A donor in a parabolic dot and a tilted magnetic field

The dot has frequency 2 along an axis at sin²θ = 0.64 to z, and 0.5 across it, and B = 2 lies along z. In effective atomic units and without spin, H = ½(p + A)² + 1.325x² + 0.125y² + 0.8z² + 1.8xz − 1/r, with A = (−y, x, 0). Enclose E, the lowest level with even parity under inversion, in the 3D continuum.

Bounds, including intermediate ones, are rounded outwards (lower ones down, upper ones up). Gaps and percentages come from the printed numbers.

Expanded, H = H₀ − 1/r with H₀ = ½p² + 1.825x² + 0.625y² + 0.8z² + 1.8xz + L_z. Its normal modes have Ω⁶ − 8.5Ω⁴ + 8.4625Ω² − 0.25 = 0, or Ω = 0.1746, 1.056 and 2.712. So its spectrum in the sector starts at E₀ ≈ 1.971.

By the diamagnetic inequality, 0.275(p + A)² − 1/r ≥ −0.5/0.55. The rest of H is at least 1.166, so E ≥ 0.256. Giving 0.095p² to the attraction puts its level n = 1 at −0.5/0.19. Then H₀ − 0.095p² has Ω⁶ − 7.265Ω⁴ + 5.6345Ω² − 0.0051233 = 0, or Ω = 0.03017, 0.9390 and 2.526, so it's at least 1.747. Together, E ≥ −0.885. From above, the trial function e^(−λr) with nℓ, m = 1s, 0 has ⟨H⟩ = 0.5λ² − λ + 3.25/λ², and λ = 1.9 gives E ≤ 0.806.

To prove E ≥ ε, show that H − ε has no negative eigenvalue. For a share t of the kinetic energy, write H − ε = [t(p² + λ²)/2 − 1/r] + W. The bracket is diagonal in the Sturmians, which are Coulomb functions with the common exponent λ and ⟨1/r⟩ = 1. Its entries are tλn − 1, with n = radial nodes + ℓ + 1, so only the first few are negative. If W ≥ 0, then W ≥ WP(PWP)⁻¹PW for any projector P (Aronszajn), and with P on a few Sturmians that leaves a finite matrix. For one function φ, with w = ⟨s, Wφ⟩ on each Sturmian s, the determinant changes sign, so that one negative eigenvalue is lifted, if ⟨φ, Wφ⟩ + Σw²/(tλn − 1) < 0. Sturmians left out of a table have w = 0.

Take t = 0.18, λ = 4 and ε = 0.32. Then H₀ − 0.09p² has Ω⁶ − 7.33Ω⁴ + 5.7669Ω² − 0.010906 = 0, or Ω = 0.043540, 0.94560 and 2.5365, so it's at least 1.7628. That is at least ε + tλ²/2 = 1.76, so W ≥ 0. For the single Sturmian φ with nℓ, m = 1s, 0, which L_z annihilates,
  Wφ = [3.28/r − 8.32 + 1.825x² + 0.625y² + 0.8z² + 1.8xz]φ.
The table has each operator's element between s and φ at λ = 1. By scaling, w is their sum with the weights −8.32/4 = −2.08, 1.825/4³ ≈ 0.028516, 0.625/4³ ≈ 0.0097656, 0.8/4³ = 0.0125 and 1.8/4³ = 0.028125, plus 3.28 for s = φ.
s (nℓ, m) | overlap | x² | y² | z² | xz | w | tλn − 1 | w²/(tλn − 1)
1s, 0 | 1 | 1 | 1 | 1 | 0 | 1.251 | −0.28 | −5.589
2s, 0 | −√2/2 | −3√2/2 | −3√2/2 | −3√2/2 | 0 | 1.363 | 0.44 | 4.222
3s, 0 | 0 | √3 | √3 | √3 | 0 | 0.08796 | 1.16 | 0.0067
3d, 2 | 0 | 3/2 | −3/2 | 0 | 0 | 0.02813 | 1.16 | 6.8e-4
3d, 1 | 0 | 0 | 0 | 0 | −3/2 | −0.04219 | 1.16 | 0.0015
3d, 0 | 0 | −√6/2 | −√6/2 | √6 | 0 | −0.01627 | 1.16 | 2.3e-4
3d, −1 | 0 | 0 | 0 | 0 | 3/2 | 0.04219 | 1.16 | 0.0015
3d, −2 | 0 | 3/2 | −3/2 | 0 | 0 | 0.02813 | 1.16 | 6.8e-4
4s, 0 | 0 | −1/2 | −1/2 | −1/2 | 0 | −0.02539 | 1.88 | 3.4e-4
4d, 2 | 0 | −√6/4 | √6/4 | 0 | 0 | −0.01148 | 1.88 | 7.0e-5
4d, 1 | 0 | 0 | 0 | 0 | √6/4 | 0.01722 | 1.88 | 1.6e-4
4d, 0 | 0 | 1/2 | 1/2 | −1 | 0 | 0.006641 | 1.88 | 2.3e-5
4d, −1 | 0 | 0 | 0 | 0 | −√6/4 | −0.01722 | 1.88 | 1.6e-4
4d, −2 | 0 | −√6/4 | √6/4 | 0 | 0 | −0.01148 | 1.88 | 7.0e-5
The last column and ⟨φ, Wφ⟩ = 1.251 add up to −0.10 < 0. That lifts the bracket's only negative entry, so E ≥ 0.32.

A mixture φ = Σ c·s does better, at t = 0.16, λ = 4 and ε = 0.5. Then H₀ − 0.08p² has Ω⁶ − 7.46Ω⁴ + 6.0371Ω² − 0.024528 = 0, or Ω = 0.063902, 0.95857 and 2.5568, so it's at least 1.7896. That covers ε + tλ²/2 = 1.78. With ⟨X⟩ for ⟨s, Xφ⟩ at λ = 4,
  w = ⟨s, Wφ⟩ = 3.36·n·c − 8.5⟨1⟩ + 1.825⟨x²⟩ + 0.625⟨y²⟩ + 0.8⟨z²⟩ + 1.8⟨xz⟩, as L_z annihilates φ.
s (nℓ, m) | c | ⟨1⟩ | ⟨x²⟩ | ⟨y²⟩ | ⟨z²⟩ | ⟨xz⟩ | w | tλn − 1 | w²/(tλn − 1)
1s, 0 | 6 | 1.8536 | 0.16004 | 0.16004 | 0.16004 | 0 | 4.925 | −0.36 | −67.38
2s, 0 | −2 | −2.0607 | −0.41762 | −0.41762 | −0.41762 | 0 | 2.719 | 0.28 | 26.40
3s, 0 | 0 | 0.6124 | 0.4686 | 0.4686 | 0.4686 | 0 | −3.682 | 0.92 | 14.74
3d, 2 | 0 | 0 | 0.3064 | −0.3064 | 0 | 0 | 0.3677 | 0.92 | 0.15
3d, 1 | 0 | 0 | 0 | 0 | 0 | −0.3064 | −0.5515 | 0.92 | 0.3306
3d, 0 | 0 | 0 | −0.25014 | −0.25014 | 0.50027 | 0 | −0.2126 | 0.92 | 0.049
3d, −1 | 0 | 0 | 0 | 0 | 0 | 0.3064 | 0.5515 | 0.92 | 0.3306
3d, −2 | 0 | 0 | 0.3064 | −0.3064 | 0 | 0 | 0.3677 | 0.92 | 0.15
4s, 0 | 0 | 0 | −0.24575 | −0.24575 | −0.24575 | 0 | −0.7987 | 1.56 | 0.4089
4d, 2 | 0 | 0 | −0.2198 | 0.2198 | 0 | 0 | −0.2638 | 1.56 | 0.045
4d, 1 | 0 | 0 | 0 | 0 | 0 | 0.2198 | 0.3956 | 1.56 | 0.10
4d, 0 | 0 | 0 | 0.17946 | 0.17946 | −0.35892 | 0 | 0.1525 | 1.56 | 0.015
4d, −1 | 0 | 0 | 0 | 0 | 0 | −0.2198 | −0.3956 | 1.56 | 0.10
4d, −2 | 0 | 0 | −0.2198 | 0.2198 | 0 | 0 | −0.2638 | 1.56 | 0.045
5s, 0 | 0 | 0 | 0.04941 | 0.04941 | 0.04941 | 0 | 0.1606 | 2.2 | 0.012
5d, 2 | 0 | 0 | 0.05063 | −0.05063 | 0 | 0 | 0.06076 | 2.2 | 0.0017
5d, 1 | 0 | 0 | 0 | 0 | 0 | −0.05063 | −0.09113 | 2.2 | 0.0038
5d, 0 | 0 | 0 | −0.04134 | −0.04134 | 0.08268 | 0 | −0.03514 | 2.2 | 5.6e-4
5d, −1 | 0 | 0 | 0 | 0 | 0 | 0.05063 | 0.09113 | 2.2 | 0.0038
5d, −2 | 0 | 0 | 0.05063 | −0.05063 | 0 | 0 | 0.06076 | 2.2 | 0.0017
Here Σ cw = 24.11 and the last column sums to −24.49. Their total is negative, so E ≥ 0.5.

Now P takes all Sturmians with n ≤ N. The upper bound is Rayleigh–Ritz's in the same shells, with its own λ, and both are checked in interval arithmetic.
N | functions | λ | t | lower | upper | gap/binding | seconds, given λ
1 | 1 | 4 | 0.18 | 0.32 | 0.81 | 0.35 | 0.01
2 | 2 | 3.5 | 0.197 | 0.528 | 0.68 | 0.11 | 0.02
3 | 8 | 4 | 0.156 | 0.546 | 0.590 | 0.031 | 0.03
5 | 29 | 4 | 0.1543 | 0.5616 | 0.5664 | 0.0034 | 0.05
7 | 72 | 4 | 0.1541 | 0.56345 | 0.56414 | 4.9e-4 | 0.1
10 | 190 | 5 | 0.1035 | 0.563817 | 0.563845 | 2.0e-5 | 0.5
14 | 504 | 5 | 0.1035 | 0.56383165 | 0.56383216 | 3.6e-7 | 5
With E₀ ≈ 1.971305271, the binding energy obeys 1.40747311 ≤ E₀ − E ≤ 1.40747363, and relative gaps use its lower end. The earlier lower bounds fall short of the best upper one by 22% (diamagnetic inequality), 103% (shared kinetic energy), 17% (one-function projection) and 4.5% (mixture).

Keeping only the lowest angular momenta, at N = 10 and the same λ, with t searched afresh:
max ℓ | its weight in ψ at N = 14 (uncertified) | lower | upper
0 | 0.9694 | 0.543 | 0.654
2 | 0.0291 | 0.5625 | 0.5706
4 | 0.0014 | 0.56367 | 0.56444
6 | 9.7e-5 | 0.563800 | 0.563895

The best Ritz function's moments (uncertified), with the first trial's in brackets, are ⟨1/r⟩ ≈ 1.67 (1.90), ⟨x²⟩ ≈ 0.220 (0.277), ⟨y²⟩ ≈ 0.310 (0.277), ⟨z²⟩ ≈ 0.310 (0.277), ⟨xz⟩ ≈ −0.0718 (0) and ⟨L_z⟩ ≈ −0.0273 (0).

Other levels, bounded the same way:
sector | level | lower | upper | level − E ≥ | ≤
odd ℓ | 1 | 1.3537 | 1.3543 | 0.7898 | 0.7905

Varying a factor on the confining frequencies:
factor | E₀ | binding at least | at most
0.3 | 1.228 | 1.172 | 1.200
0.7 | 1.625 | 1.3130 | 1.3131
1 | 1.971 | 1.4074 | 1.4075
1.4 | 2.474 | 1.5285 | 1.5286